Quantum bond vibrations in tetramethyleneethane, C₆H₈

In a Su–Schrieffer–Heeger model without Coulomb terms, 6 π electrons in all, each of spin ½, move on 6 carbon atoms, bonded along 1–2–3, 2–4–5, 4–6. The one-electron matrix h has −t on each of the 5 bonds, and each t is the coordinate of its own untruncated oscillator, with the potential (t − 1)²/κ and the quantum ω. In units of an unstrained bond's hopping, κ = 0.5 and ω = 0.1. Enclose the ground energy E, counted from the free oscillators' zero-point energy.

Bounds are rounded outwards (lower ones down, upper ones up), and both terms of a bond's energy are rounded so as to lower it. The tables' gaps come from the printed numbers.

At t = 1, det(x + h) = x²(x − 1)(x + 1)(x − 2)(x + 2). The occupied Hückel levels are −2.000, −1.000, 0, which give −6.000. A Lewis structure that doubles 2–3, 4–6, at t = 1.5, gives E ≤ −2·2.5 = −5.

At any geometry the electrons' energy is at least −tr|X|, with X = h − μ, and tr|X| ≤ tr(A + XA⁻¹X)/2 for every matrix A > 0. That is quadratic in the t's, so H lies above a set of softened harmonic oscillators. For μ = 0 and a diagonal A, each atom adds −A/2. A bond gains −ct², with c the mean of 1/A on its two atoms, and its ground energy is −c/(1 − κc) + (ω/2)(√(1 − κc) − 1).
A = 1.8, as in McClelland's bound, gives E ≥ −6·0.9 − 5(0.7693 + 0.0076) = −9.2845. Better, take A = 1.4 on the four atoms with one bond and 2.4 on the two atoms with three bonds:
four bonds of type 1–3: c = 95/168, 1 − κc = 241/336, energy −0.7884 − 0.0077
one bond of type 3–3: c = 5/12, 1 − κc = 19/24, energy −0.5264 − 0.0056
So E ≥ −(4·1.4 + 2·2.4)/2 − 4·0.7961 − 1·0.532 = −8.9164.

From above, relaxing the bonds to t = 1 + κp, with p the bond order, moves the levels to −2.55, −1.41, 0, at an elastic cost of 0.958. From the unrounded levels, that determinant gives E ≤ −6.951, and mixing in states with one phonon and one electron–hole pair gives E ≤ −6.966 (10 ms). The unrounded levels' HOMO–LUMO gap stays at 0. The tables give upper minus lower bound relative to the upper bound's gain over Hückel, here 0.966. The choice A = |X|, with μ at the Fermi level, makes the inequality exact at one geometry. The first two rows are worked above, and the last bound is a separate certificate with a full matrix A.
A | E ≥ | gap
a number | −9.2845 | 240%
by number of bonds | −8.9164 | 202%
|X| with every t ≈ 1.30 | no bound: A is singular | undefined
|X| at the relaxed geometry | no bound: A is singular | undefined
optimized (10 ms) | −7.352 | 40%

The optimized A leaves frequencies of 0.15, 0.15, 0.83, 0.85, 0.89 times ω. Against the determinant it loses 0.401, 73% of that in the potential's minimum and 27% in zero-point energy, while the phonon admixture gains 0.015. Uncertified:
bonds | relaxed t | mean t in the lower bound
1–2, 2–3, 4–5, 4–6 | 1.34 | 1.34
2–4 | 1.14 | 1.14

one change | range of relaxed t | E ≥, relaxed A | E ≥, optimized A | E ≤ | gap
ω = 0.03 | as above | singular | −7.274 | −6.956 | 33%
ω = 0.3 | as above | singular | −7.544 | −6.993 | 55%
ω = 0.5 | as above | singular | −7.706 | −7.015 | 68%
ω = 1 | as above | singular | −8.046 | −7.057 | 94%
κ = 0.1 | 1.03 to 1.07 | singular | −6.314 | −6.192 | 64%
κ = 0.2 | 1.06 to 1.13 | singular | −6.577 | −6.386 | 49%
κ = 0.3 | 1.09 to 1.20 | singular | −6.835 | −6.579 | 44%
κ = 1.2 | 1.29 to 1.82 | singular | −9.212 | −8.329 | 38%
κ = 1.5 | 1.34 to 2.03 | singular | −10.028 | −8.916 | 38%